Temple–Kato bounds from the top down for a quadratic-plus-quartic potential in four dimensions

(a) A particle in four dimensions has H = −∇² + V with V = r⁴/20 + r² (ħ²/2m = 1). E₀ < E₁ < … are its levels with angular momentum ℓ = 1. Starting from a crude lower bound on E₂, enclose E₁ and then E₀.
(b) As in (a), with V = r⁴ + r².

Bounds are rounded outwards (lower ones down, upper ones up), and energy variances are rounded up. Gaps and percentages come from the rounded numbers as printed.

(a) Writing ψ = rYf(r), with Y a spherical harmonic, makes f a radial function in 6 dimensions, with ∇²f = f″ + 5f′/r and weight r⁵.

The harmonic potential V₀ = 16r²/9 has levels eₙ = (4/3)(4n + 6). Since
  V − V₀ + 245/81 = r⁴/20 − 7r²/9 + 245/81 = (1/20)(r² − 70/9)² ≥ 0
min–max gives E₂ ≥ 56/3 − 245/81 = 1267/81 > 31/2.

Write η for a state's mean energy and σ² for its variance. For χ = (r² − 5/2)φ with φ = e^(−3r²/5), (H − 11)χ = (r⁶/20 − 113r⁴/200 + 21r²/10 − 5/2)φ. Averaging over the normalized φ², ⟨rⁿ⁺²⟩/⟨rⁿ⟩ = 5(n + 6)/12, so ⟨r²⟩ = 5/2, ⟨r⁴⟩ = 25/3, ⟨r⁶⟩ = 625/18, ⟨r⁸⟩ = 3125/18, ⟨r¹⁰⟩ = 109375/108 and ⟨r¹²⟩ = 546875/81. Then
  ‖χ‖² = ⟨r⁴ − 5r² + 25/4⟩ = 25/3 − 25/2 + 25/4 = 25/12
  (χ, (H − 11)χ) = ⟨r⁸/20 − 69r⁶/100 + 281r⁴/80 − 31r²/4 + 25/4⟩ = 625/72 − 575/24 + 1405/48 − 155/8 + 25/4 = 125/144
  ‖(H − 11)χ‖² = ⟨r¹²/400 − 113r¹⁰/2000 + 21169r⁸/40000 − 2623r⁶/1000 + 1447r⁴/200 − 21r²/2 + 25/4⟩ = 21875/1296 − 98875/1728 + 105845/1152 − 13115/144 + 1447/24 − 105/4 + 25/4 = 7819/10368
so η₁ = 11 + (125/144)/(25/12) = 137/12 and σ₁² = (7819/10368)/(25/12) − (5/12)² < 0.189. As (H − E₁)(H − 31/2) ≥ 0, E₁ ≥ 137/12 − 0.189/(31/2 − 137/12) > 11.3703.

Now E₁ ≥ 34/3 serves in Temple's inequality for the lowest level. For f = φ = e^(−7r²/12), (H − 7)f = (r⁴/20 − 13r²/36)φ. Averaging over the normalized φ², ⟨rⁿ⁺²⟩/⟨rⁿ⟩ = 3(n + 6)/7, so ⟨r²⟩ = 18/7, ⟨r⁴⟩ = 432/49, ⟨r⁶⟩ = 12960/343 and ⟨r⁸⟩ = 466560/2401. Then
  (f, (H − 7)f) = ⟨r⁴/20 − 13r²/36⟩ = 108/245 − 13/14 = −239/490
  ‖(H − 7)f‖² = ⟨r⁸/400 − 13r⁶/360 + 169r⁴/1296⟩ = 5832/12005 − 468/343 + 169/147 = 9761/36015
so η = 7 − 239/490 = 3191/490 and σ² = 9761/36015 − (239/490)² < 0.0332. Thus E₀ ≥ 3191/490 − 0.0332/(34/3 − 3191/490) > 6.5053.

Since E₀ ≤ 3191/490, also (H − 3191/490)(H − E₁) ≥ 0, and χ gives Kato's E₁ ≤ 137/12 + 0.189/(137/12 − 3191/490) < 11.4553.

So 6.5053 ≤ E₀ ≤ 6.5123, a gap of 0.11% of the height above the bottom of the well. Numerically (uncertified) E₀ ≈ 6.50885. On the same scale the lower bound misses it by 0.055%, and the upper by 0.053%. The interval 11.3703 ≤ E₁ ≤ 11.4553, around the numerical 11.40582, is 1.7% of the numerical spacing.

(b) The harmonic potential V₀ = 25r²/4 has levels eₙ = (5/2)(4n + 6). Since
  V − V₀ + 441/64 = r⁴ − 21r²/4 + 441/64 = (r² − 21/8)² ≥ 0
min–max gives E₂ ≥ 35 − 441/64 = 1799/64 > 28.

For χ = (r² − 4/3)φ with φ = e^(−5r²/4), (H − 20)χ = (r⁶ − 79r⁴/12 + 12r² − 16/3)φ. Averaging over the normalized φ², ⟨rⁿ⁺²⟩/⟨rⁿ⟩ = (n + 6)/5, so ⟨r²⟩ = 6/5, ⟨r⁴⟩ = 48/25, ⟨r⁶⟩ = 96/25, ⟨r⁸⟩ = 1152/125, ⟨r¹⁰⟩ = 16128/625 and ⟨r¹²⟩ = 258048/3125. Then
  ‖χ‖² = ⟨r⁴ − 8r²/3 + 16/9⟩ = 48/25 − 16/5 + 16/9 = 112/225
  (χ, (H − 20)χ) = ⟨r⁸ − 95r⁶/12 + 187r⁴/9 − 64r²/3 + 64/9⟩ = 1152/125 − 152/5 + 2992/75 − 128/5 + 64/9 = 248/1125
  ‖(H − 20)χ‖² = ⟨r¹² − 79r¹⁰/6 + 9697r⁸/144 − 506r⁶/3 + 1928r⁴/9 − 128r² + 256/9⟩ = 258048/3125 − 212352/625 + 77576/125 − 16192/25 + 30848/75 − 768/5 + 256/9 = 53192/28125
so η₁ = 20 + (248/1125)/(112/225) = 1431/70 and σ₁² = (53192/28125)/(112/225) − (31/70)² < 3.61. As (H − E₁)(H − 28) ≥ 0, E₁ ≥ 1431/70 − 3.61/(28 − 1431/70) = 73931/3703 > 19.965.

Now E₁ ≥ 59/3 serves in Temple's inequality for the lowest level. For f = φ = e^(−7r²/6), (H − 14)f = (r⁴ − 40r²/9)φ. Averaging over the normalized φ², ⟨rⁿ⁺²⟩/⟨rⁿ⟩ = 3(n + 6)/14, so ⟨r²⟩ = 9/7, ⟨r⁴⟩ = 108/49, ⟨r⁶⟩ = 1620/343 and ⟨r⁸⟩ = 29160/2401. Then
  (f, (H − 14)f) = ⟨r⁴ − 40r²/9⟩ = 108/49 − 40/7 = −172/49
  ‖(H − 14)f‖² = ⟨r⁸ − 80r⁶/9 + 1600r⁴/81⟩ = 29160/2401 − 14400/343 + 6400/147 = 98680/7203
so η = 14 − 172/49 = 514/49 and σ² = 98680/7203 − (172/49)² = 9928/7203. Thus E₀ ≥ 514/49 − (9928/7203)/(59/3 − 514/49) > 10.339.

Since E₀ ≤ 514/49, also (H − 514/49)(H − E₁) ≥ 0, and χ gives Kato's E₁ ≤ 1431/70 + 3.61/(1431/70 − 514/49) < 20.806.

So 10.339 ≤ E₀ ≤ 10.490, a gap of 1.5% of the height above the bottom of the well. Numerically (uncertified) E₀ ≈ 10.3906. On the same scale the lower bound misses it by 0.50%, and the upper by 0.96%. The interval 19.965 ≤ E₁ ≤ 20.806, around the numerical 20.2938, is 8.5% of the numerical spacing.